An electron in a layer with an electric field and a magnetic field: hypervirial bounds

In effective atomic units, H = −½ d²/dz² + 0.01z + 0.00125(z − 2.5)² acts in the 1D continuum region 0 < z < 10, with ψ = 0 on both walls. The electric force is 0.01, towards the left wall. A magnetic field B = 0.05 lies in the plane of the walls, and the momentum along them centres its parabola at z = 2.5. Use moments of the density to locate E, the lowest level, and its force on the wall at z = R = 10, meaning −∂E/∂R at fixed potential.

Bounds, including intermediate ones, are rounded outwards (lower ones down, upper ones up), and the e at which the search starts is rounded down. Gaps come from the printed numbers.

With z = 10x and e = 200E, u = ψ obeys −u″ + Qu = eu, where Q = 25/16 + (15/2)x + 25x². Let ∫u² dx = 1 and w = u′(1)². For g(0) = 0, the commutator with g∂ + ∂g gives ⟨Dg⟩ = g(1)w, where Dg = ½g‴ + 2(e − Q)g′ − Q′g. So
  g = x: w = 2e − 25/8 − (45/2)⟨x⟩ − 100⟨x²⟩
  g = x²: w = 4e⟨x⟩ − (25/4)⟨x⟩ − (75/2)⟨x²⟩ − 150⟨x³⟩
  g = x³: w = 6e⟨x²⟩ + 3 − (75/8)⟨x²⟩ − (105/2)⟨x³⟩ − 200⟨x⁴⟩
  g = x⁴: w = 8e⟨x³⟩ + 12⟨x⟩ − (25/2)⟨x³⟩ − (135/2)⟨x⁴⟩ − 250⟨x⁵⟩
  g = x⁵: w = 10e⟨x⁴⟩ + 30⟨x²⟩ − (125/8)⟨x⁴⟩ − (165/2)⟨x⁵⟩ − 300⟨x⁶⟩
  g = x⁶: w = 12e⟨x⁵⟩ + 60⟨x³⟩ − (75/4)⟨x⁵⟩ − (195/2)⟨x⁶⟩ − 350⟨x⁷⟩
  g = x⁷: w = 14e⟨x⁶⟩ + 105⟨x⁴⟩ − (175/8)⟨x⁶⟩ − (225/2)⟨x⁷⟩ − 400⟨x⁸⟩
  g = x⁸: w = 16e⟨x⁷⟩ + 168⟨x⁵⟩ − 25⟨x⁷⟩ − (255/2)⟨x⁸⟩ − 450⟨x⁹⟩
If Dg > 0 inside and g(1) ≤ 0, the two sides have opposite signs, so no level has that e. Dg is linear in e, so checking two energies excludes all between. The windows below are placed knowing the levels, from local-energy bounds.

Since 0.0078125 + 0.00375z + 0.00125z² ≥ 0.0078, and the lowest level without it is at least 0.04934, E ≥ 0.05714. The search therefore starts at e = 11.

g = 2x − 12x² + 17x³ − 8x⁴ has g(1) = −1 and
  Dg = e(4 − 48x + 102x² − 64x³) + 179/4 − 66x + (725/8)x² + (2015/2)x³ − 2860x⁴ + 2000x⁵.
At e = 11 that is 355/4 − 594x + (9701/8)x² + (607/2)x³ − 2860x⁴ + 2000x⁵, which stays above 9.4 on 0 < x < 1, coming closest near x = 0.31.
At e = 14 that is 403/4 − 738x + (12149/8)x² + (223/2)x³ − 2860x⁴ + 2000x⁵, which stays above 0.47 on 0 < x < 1, coming closest near x = 0.32.
This excludes 11 ≤ e ≤ 14.

g = 2x − 6x² − 15x³ + 61x⁴ − 66x⁵ + 24x⁶ has g(1) = 0 and
  Dg = e(4 − 24x − 90x² + 488x³ − 660x⁴ + 288x⁵) − 205/4 + (1449/2)x − (14515/8)x² + 2365x³ − (345/4)x⁴ − 10255x⁵ + 17460x⁶ − 8400x⁷.
At e = 14 that is 19/4 + (777/2)x − (24595/8)x² + 9197x³ − (37305/4)x⁴ − 6223x⁵ + 17460x⁶ − 8400x⁷, which stays above 1.7 on 0 < x < 1, coming closest near x = 0.68.
At e = 18 that is 83/4 + (585/2)x − (27475/8)x² + 11149x³ − (47865/4)x⁴ − 5071x⁵ + 17460x⁶ − 8400x⁷, which stays above 0.89 on 0 < x < 1, coming closest near x = 0.36.
This excludes 14 ≤ e ≤ 18.

g = −10x² + 41x³ − 207x⁵ + 362x⁶ − 249x⁷ + 63x⁸ has g(1) = 0 and
  Dg = e(−40x + 246x² − 2070x⁴ + 4344x⁵ − 3486x⁶ + 1008x⁷) + 123 + (125/2)x − (49755/8)x² + (42135/2)x³ − (248885/8)x⁴ + 20874x⁵ + (258015/8)x⁶ − (200525/2)x⁷ + (183135/2)x⁸ − 28350x⁹.
At e = 29 that is 123 − (2195/2)x + (7317/8)x² + (42135/2)x³ − (729125/8)x⁴ + 146850x⁵ − (550737/8)x⁶ − (142061/2)x⁷ + (183135/2)x⁸ − 28350x⁹, which stays above 0.72 on 0 < x < 1, coming closest near x = 0.52.
At e = 36 that is 123 − (2755/2)x + (21093/8)x² + (42135/2)x³ − (845045/8)x⁴ + 177258x⁵ − (745953/8)x⁶ − (127949/2)x⁷ + (183135/2)x⁸ − 28350x⁹, which stays above 0.48 on 0 < x < 1, coming closest near x = 0.63.
This excludes 29 ≤ e ≤ 36.

Local-energy bounds show that the lowest level is the only one between e = 18 and 29, with the next Δ ≈ 31.9 higher. For each degree of g, linear programs extend chains of excluded windows inwards from those two values until the steps become small, each aimed part of the way to the known level and checked exactly. On what is left, any g with g(1) = 1 puts w between the extremes of Dg.
degree | new windows | e ≥ | e ≤ | gap/Δ | w ≥ | w ≤ | seconds
4 | 0 | 18 | 29 | 0.34 | 0 | 19 | 0.05
6 | 2 | 18 | 29 | 0.34 | 0 | 16 | 0.1
8 | 10 | 20.4 | 21.8 | 0.044 | 6.3 | 8.2 | 0.2
10 | 11 | 21.08 | 21.31 | 0.0072 | 7.41 | 7.58 | 0.3
12 | 16 | 21.147 | 21.174 | 8.5e-4 | 7.462 | 7.493 | 0.5
14 | 15 | 21.16435 | 21.16523 | 2.8e-5 | 7.48205 | 7.48289 | 0.6
The best of these give 0.1058217 ≤ E ≤ 0.1058262, and the force w/(2R³) = w/2000 lies between 0.00374102 and 0.00374145.

The eigenfunction has e ≈ 21.165, ⟨x⟩ ≈ 0.43514 and ⟨x²⟩ ≈ 0.21931 (uncertified), so the first relation reads w ≈ 42.330 − 3.125 − 9.791 − 21.931 ≈ 7.48.